Bottom of the lowest band, from local energies, in a rectangular lattice with plane group p2gg

A particle in the infinite continuum has H = −∇² + V, where

V = 3 C₁ + 2 C₂
C₁ = cos x cos y
C₂ = sin 2x sin y

The coordinates are the phases bᵢ·r of the cell's reciprocal basis, so ∇² = ∂x² + 2∂y², with energies in units of ħ²b₁²/2m. Reciprocal vectors G = (h, j) have integer entries, and |G|² = h² + 2j². Bound the least energy E₀, which is measured from V's mean.

Bounds are rounded outwards (lower ones down, upper ones up). Percentages come from the printed numbers.

Term by term V ≥ −(3×1 + 2×1) = −5, and subdividing the cell proves V ≥ v = −3.13. To improve on E₀ ≥ −3.13, write H = (∇ + ∇S)†·(∇ + ∇S) + ε, with S real and periodic. Here ε = V + ∇²S − |∇S|² is the local energy of exp(−S). The first term is nonnegative and annihilates exp(−S), so min ε ≤ E₀ ≤ max ε (Barta).

Build S from C₁ and C₂. Each symmetrized wave C below has −∇²C = tC, so its coefficient in ∇Cᵢ·∇Cⱼ is that in CᵢCⱼ times (tᵢ + tⱼ − t)/2.

wave | t | size at most
C₁ | 3 | 1
C₂ | 6 | 1
C₃ = cos 2x | 4 | 1
C₄ = cos 2y | 8 | 1
C₅ = sin x sin 2y | 9 | 1
C₆ = cos 2x cos 2y | 12 | 1
C₇ = cos 4x | 16 | 1
C₈ = sin 3x sin 2y | 17 | 1
C₉ = cos 4x cos 2y | 24 | 1

C₁² = 1/4 + (1/4) C₃ + (1/4) C₄ + (1/4) C₆, so |∇C₁|² = 3/4 + (1/4) C₃ − (1/4) C₄ − (3/4) C₆
C₁C₂ = (1/4) C₅ + (1/4) C₈, so ∇C₁·∇C₂ = −C₈
C₂² = 1/4 − (1/4) C₄ − (1/4) C₇ + (1/4) C₉, so |∇C₂|² = 3/2 − (1/2) C₄ + (1/2) C₇ − (3/2) C₉

For S = s₁C₁ + s₂C₂, ε has mean −0.75 s₁² − 1.5 s₂², and its terms include C₁ times 3 − 3 s₁ and C₂ times 2 − 6 s₂.

The coefficients 1 and 1/3 would make ∇²S cancel V. Tuned for a term-by-term estimate, S = 0.58 C₁ + 0.33 C₂ gives
ε = −0.41565 + 1.26 C₁ + 0.02 C₂ − 0.0841 C₃ + 0.13855 C₄ + 0.2523 C₆ − 0.05445 C₇ + 0.3828 C₈ + 0.16335 C₉.
The waves add up to at most 2.3556 in size, so E₀ ≥ −2.772.

Tuned for the true minimum, S = 0.61 C₁ + 0.23 C₂ gives
ε = −0.358425 + 1.17 C₁ + 0.62 C₂ − 0.093025 C₃ + 0.119475 C₄ + 0.279075 C₆ − 0.02645 C₇ + 0.2806 C₈ + 0.07935 C₉.
Subdivision proves −1.327 ≤ ε ≤ 1.18 everywhere.

Since min ε is concave in S, it can be maximized numerically, and then proved by subdivision. The listed waves join S in order of their terms' sizes in the last ε above. The shortfall is measured from the upper end of −0.81624 ≤ E₀ ≤ −0.81623, which Ritz's method and a Schur complement give in 461 fully symmetric functions (the ground state is positive, so it has that symmetry).

waves in S | rounded coefficients of C₁, C₂ | E₀ ≥ | relative shortfall | time
C₁ and C₂ | 0.61, 0.24 | −1.326 | 62% | 35 ms
+ C₆, C₈ | 0.79, 0.27 | −1.094 | 34% | 51 ms
+ C₃, C₄, C₉ | 0.80, 0.30 | −0.962 | 18% | 91 ms
+ C₅, C₇ | 0.82, 0.29 | −0.948 | 16% | 0.1 s
+ 9 more from the previous row's ε | 0.88, 0.31 | −0.853 | 4.5% | 0.3 s
+ 18 more from the previous row's ε | 0.92, 0.32 | −0.8216 | 0.66% | 0.98 s

Second-order perturbation theory gives −3²×(1/4)/3 − 2²×(1/4)/6 ≈ −0.9167, which is provably too low, by about 12% of |E₀|.

Scale V by λ, and compare the first row's bound and relative shortfall with those of the Schur complement on the 4 functions of least t, which lowers λV among the rest to a floor proved afresh for each λ. Barta's bounds use the unrounded coefficients.

λ | E₀ at most | floor of λV | rounded coefficients in S | Barta | Schur
0.25 | −0.056806 | −0.782 | 0.22, 0.077 | −0.1368 (141%) | −0.056826 (0.035%)
1 | −0.81623 | −3.13 | 0.61, 0.24 | −1.326 (62%) | −0.832 (1.9%)
4 | −7.18 | −12.6 | 1.3, 0.61 | −8.27 (15%) | −9.10 (27%)
16 | −39.0 | −50.1 | 2.7, 1.5 | −40.7 (4.4%) | −54.9 (41%)

Barta's bound is the higher only at λ = 4 and 16.